A ferromagnet with one antiferromagnetic bond on a graph of six sites and eleven bonds

For spins ½, Dᵢⱼ = 1/4 − Sᵢ·Sⱼ projects a pair on its singlet. Up to which K is the polarized state, of energy 0, a ground state?
  (a) H = 4D₁₂ + D₁₃ + 4D₁₄ + 4D₂₄ + D₂₆ + D₃₄ + 4D₃₅ + 4D₃₆ + D₄₅ + 4D₅₆ − K·D₁₅
  (b) H = D₁₂ + 3D₁₃ + 3D₁₄ + 3D₁₅ + D₂₄ + 3D₂₆ + 3D₃₄ + 3D₃₅ + D₃₆ + 3D₄₅ − K·D₅₆
  (c) H = D₁₂ + D₁₃ + D₁₄ + D₁₅ + D₂₄ + 2D₂₆ + D₃₄ + D₃₅ + D₃₆ + D₅₆ − K·D₄₅
  (d) H = 2D₁₂ + 3D₁₃ + D₁₄ + 3D₁₅ + 2D₂₄ + 2D₂₆ + 3D₃₄ + 2D₃₆ + 3D₄₅ + 2D₅₆ − K·D₃₅

Bounds are rounded outwards (lower ones down, upper ones up).

(a) By the octopus inequality of Caputo, Liggett and Richthammer, a star of positive couplings obeys Σᵢ JᵢDₖᵢ ≥ Σ JᵢJⱼDᵢⱼ/ΣJ, summed over the pairs of its ends, just as a star of conductances equals a mesh. Remove sites 2, 3, 4 and 6 in turn:
  4D₁₂ + 4D₂₄ + D₂₆ ≥ (16/9)D₁₄ + (4/9)D₁₆ + (4/9)D₄₆, making (52/9)D₁₄
  D₁₃ + D₃₄ + 4D₃₅ + 4D₃₆ ≥ (1/10)D₁₄ + (2/5)D₁₅ + (2/5)D₁₆ + (2/5)D₄₅ + (2/5)D₄₆ + (8/5)D₅₆, making (529/90)D₁₄, (38/45)D₁₆, (7/5)D₄₅, (38/45)D₄₆ and (28/5)D₅₆
  (529/90)D₁₄ + (7/5)D₄₅ + (38/45)D₄₆ ≥ (3703/3655)D₁₅ + (20102/32895)D₁₆ + (532/3655)D₅₆, making (1033/731)D₁₅, (1064/731)D₁₆ and (4200/731)D₅₆
  (1064/731)D₁₆ + (4200/731)D₅₆ ≥ (39900/34357)D₁₅, making (121/47)D₁₅
So H ≥ (121/47 − K)D₁₅, whatever the number of flipped spins.

One flipped spin with amplitudes cᵢ has 2⟨ψ|Dᵢⱼ|ψ⟩ = (cᵢ − cⱼ)². Take the network's voltages, in reverse order: c₁ = 94, c₅ = 0,
  c₆ = (75c₅ + 19c₁)/94 = 19
  c₄ = (529c₁ + 126c₅ + 76c₆)/731 = 70
  c₃ = (c₁ + c₄ + 4c₅ + 4c₆)/10 = 24
  c₂ = (4c₁ + 4c₄ + c₆)/9 = 75
Then 2⟨ψ|H|ψ⟩ = 4·19² + 70² + 4·24² + 4·5² + 56² + 46² + 4·24² + 4·5² + 70² + 4·19² − 94²K = 22748 − 8836K. The threshold is exactly K = 121/47 ≈ 2.5745.

Subtracting the mean of c leaves this unchanged, and makes the squared norm 20298 − 282²/6 = 7044. At K = 3, then, the ground-state energy is at least 121/47 − 3 = −20/47 ≥ −0.4256 and at most (22748 − 26508)/(2·7044) = −470/1761 ≤ −0.2668. Numerically (uncertified) it is −0.275.

(b) Remove sites 2, 1, 3 and 4 in turn:
  D₁₂ + D₂₄ + 3D₂₆ ≥ (1/5)D₁₄ + (3/5)D₁₆ + (3/5)D₄₆, making (16/5)D₁₄
  3D₁₃ + (16/5)D₁₄ + 3D₁₅ + (3/5)D₁₆ ≥ (48/49)D₃₄ + (45/49)D₃₅ + (9/49)D₃₆ + (48/49)D₄₅ + (48/245)D₄₆ + (9/49)D₅₆, making (195/49)D₃₄, (192/49)D₃₅, (58/49)D₃₆, (195/49)D₄₅ and (39/49)D₄₆
  (195/49)D₃₄ + (192/49)D₃₅ + (58/49)D₃₆ ≥ (7488/4361)D₄₅ + (2262/4361)D₄₆ + (11136/21805)D₅₆, making (507/89)D₄₅, (117/89)D₄₆ and (309/445)D₅₆
  (507/89)D₄₅ + (117/89)D₄₆ ≥ (1521/1424)D₅₆, making (141/80)D₅₆
So H ≥ (141/80 − K)D₅₆.

The voltages are c₅ = 80, c₆ = 0,
  c₄ = (13c₅ + 3c₆)/16 = 65
  c₃ = (195c₄ + 192c₅ + 58c₆)/445 = 63
  c₁ = (15c₃ + 16c₄ + 15c₅ + 3c₆)/49 = 65
  c₂ = (c₁ + c₄ + 3c₆)/5 = 26
Then 2⟨ψ|H|ψ⟩ = 39² + 3·2² + 3·15² + 39² + 3·26² + 3·2² + 3·17² + 63² + 3·15² − 80²K = 11280 − 6400K. The threshold is exactly K = 141/80 = 1.7625.

The squared norm becomes 19495 − 299²/6 = 27569/6. At K = 2, then, the ground-state energy is at least 141/80 − 2 = −0.2375 and at most (11280 − 12800)/(2·(27569/6)) = −240/1451 ≤ −0.1654. Numerically it is −0.168.

(c) Remove sites 2, 1, 3 and 6 in turn:
  D₁₂ + D₂₄ + 2D₂₆ ≥ (1/4)D₁₄ + (1/2)D₁₆ + (1/2)D₄₆, making (5/4)D₁₄
  D₁₃ + (5/4)D₁₄ + D₁₅ + (1/2)D₁₆ ≥ (1/3)D₃₄ + (4/15)D₃₅ + (2/15)D₃₆ + (1/3)D₄₅ + (1/6)D₄₆ + (2/15)D₅₆, making (4/3)D₃₄, (19/15)D₃₅, (17/15)D₃₆, (2/3)D₄₆ and (17/15)D₅₆
  (4/3)D₃₄ + (19/15)D₃₅ + (17/15)D₃₆ ≥ (19/42)D₄₅ + (17/42)D₄₆ + (323/840)D₅₆, making (11/14)D₄₅, (15/14)D₄₆ and (85/56)D₅₆
  (15/14)D₄₆ + (85/56)D₅₆ ≥ (255/406)D₄₅, making (41/29)D₄₅
So H ≥ (41/29 − K)D₄₅.

The voltages are c₄ = 29, c₅ = 0,
  c₆ = (17c₅ + 12c₄)/29 = 12
  c₃ = (20c₄ + 19c₅ + 17c₆)/56 = 14
  c₁ = (4c₃ + 5c₄ + 4c₅ + 2c₆)/15 = 15
  c₂ = (c₁ + c₄ + 2c₆)/4 = 17
Then 2⟨ψ|H|ψ⟩ = 2² + 1² + 14² + 15² + 12² + 2·5² + 15² + 14² + 2² + 12² − 29²K = 1189 − 841K. The threshold is exactly K = 41/29 ≈ 1.4138.

The squared norm becomes 1695 − 87²/6 = 867/2. At K = 2, then, the ground-state energy is at least 41/29 − 2 = −17/29 ≥ −0.5863 and at most (1189 − 1682)/(2·(867/2)) = −29/51 ≤ −0.5686. Numerically it is −0.572.

(d) Remove sites 2, 1, 4 and 6 in turn:
  2D₁₂ + 2D₂₄ + 2D₂₆ ≥ (2/3)D₁₄ + (2/3)D₁₆ + (2/3)D₄₆, making (5/3)D₁₄
  3D₁₃ + (5/3)D₁₄ + 3D₁₅ + (2/3)D₁₆ ≥ (3/5)D₃₄ + (27/25)D₃₅ + (6/25)D₃₆ + (3/5)D₄₅ + (2/15)D₄₆ + (6/25)D₅₆, making (18/5)D₃₄, (56/25)D₃₆, (18/5)D₄₅, (4/5)D₄₆ and (56/25)D₅₆
  (18/5)D₃₄ + (18/5)D₄₅ + (4/5)D₄₆ ≥ (81/50)D₃₅ + (9/25)D₃₆ + (9/25)D₅₆, making (27/10)D₃₅, (13/5)D₃₆ and (13/5)D₅₆
  (13/5)D₃₆ + (13/5)D₅₆ ≥ (13/10)D₃₅, making 4D₃₅
So H ≥ (4 − K)D₃₅.

The voltages are c₃ = 2, c₅ = 0,
  c₆ = (c₃ + c₅)/2 = 1
  c₄ = (9c₃ + 9c₅ + 2c₆)/20 = 1
  c₁ = (9c₃ + 5c₄ + 9c₅ + 2c₆)/25 = 1
  c₂ = (c₁ + c₄ + c₆)/3 = 1
Then 2⟨ψ|H|ψ⟩ = 3·1² + 3·1² + 3·1² + 2·1² + 3·1² + 2·1² − 2²K = 16 − 4K. The threshold is exactly K = 4.

The squared norm becomes 8 − 6²/6 = 2. At K = 5, then, the ground-state energy is at least 4 − 5 = −1 and at most (16 − 20)/(2·2) = −1. Numerically it is −1.000.